The second D level of four bosons on a centre of charge 5, from its neighbours in Z

Four identical spinless bosons of unit mass and charge −1 move around a fixed charge Z = 5. In the continuum and in atomic units, H = Σᵢ(pᵢ²/2 − 5/rᵢ) + Σᵢ<ⱼ 1/rᵢⱼ. The sector D has L = 2 and even parity, with multiplets at E₁ ≤ E₂ ≤ …. Separate calculations give lower bounds on Y = E₁ + E₂ for two other values of the attracting charge Z, and for each two orthonormal trial states whose sums have kinetic energy at most T, ⟨Σ1/rᵢ⟩ at least A and repulsion at most B:
Z | Y ≥ | T | A | B
4 | −34.9009 | 34.6868 | 20.4258 | 12.3298
6 | −87.9943 | 87.8848 | 32.7721 | 20.8635
For Z = 5 it's also known that −29.2394 ≤ E₁ ≤ −29.1300.
What do these prove about E₂ at Z = 5, with no new integrals?

Bounds are rounded outwards (lower ones down, upper ones up), with square roots rounded up and Y/Z² down. Gaps come from the printed bounds.

E₂ isn't a minimum over states, but by Ky Fan's principle Y is a minimum over orthonormal pairs (in one component of each multiplet), so each row gives an upper bound T − 5A + B. Shrinking all lengths by s makes that s²T − s(5A − B), whose least value is −(5A − B)²/(4T).
From Z = 4: 5A − B = 89.7992, so Y ≤ −55.1124 as it stands, and Y ≤ −58.1193 at s ≈ 1.2944.
From Z = 6: 5A − B = 142.9970, so Y ≤ −55.1122 as it stands, and Y ≤ −58.1674 at s ≈ 0.8135.

Without repulsion the sector begins with 1s³3d at −38.8889; 1s³4d at −38.2813, so Y ≥ −(889/288)Z² ≥ −77.1702. Gaps below are measured from −58.1674, relative to the 19.0028 between these two.

1. In lengths 1/Z, H/Z² has a unit attracting charge and a positive repulsion of strength 1/Z. So Y/Z² can only rise as Z falls, and Y ≥ (5/6)² × (−87.9943) ≥ −61.1072, a gap of 15%.
2. A minimum of linear functions of Z is concave, and lies above its chords. As 5 = (1/2)·4 + (1/2)·6, Y ≥ (1/2)(−34.9009) + (1/2)(−87.9943) ≥ −61.4476, a gap of 17%. Even −(889/288)Z² alone would lose (889/288) × 1 × 1 = 3.09 to this chord, against the 3.28 lost here.
3. Likewise Y/Z² is concave in 1/Z. As 1/5 = (2/5)/4 + (3/5)/6, Y ≥ 25[(2/5)(−2.1813063) + (3/5)(−2.4442862)] ≥ −58.4774, a gap of 1.6%.
4. By the dilation above, √(−Y) is a maximum of the linear functions (ZA − B)/(2√T), so it's convex in Z. Then √(−Y) ≤ (1/2) × 5.907699 + (1/2) × 9.380528, and Y ≥ −58.4325, a gap of 1.4%.
5. Its slope never exceeds the limit √(889/288), so Z = 4 alone gives √(−Y) ≤ 5.907699 + 1 × 1.756931, and Y ≥ −58.7466, a gap of 3.0%.

Thus −58.4325 ≤ Y ≤ −58.1674, by step 4. Subtracting the opposite bounds on E₁ gives −29.3025 ≤ E₂ ≤ −28.9280. That doesn't separate E₂ from E₁, and it's better to use E₂ ≥ max(Y/2, E₁) ≥ −29.2163. Uncertified, an interpolation of separate variational energies at Z = 4, 6, 10 and 18 gives Y ≈ −58.1992, and step 4 with those energies as inputs gives −58.2492. So of the gap of 0.2651, about 0.0318 is in the borrowed trial states, 0.0500 in the chord and 0.1833 in the given lower bounds.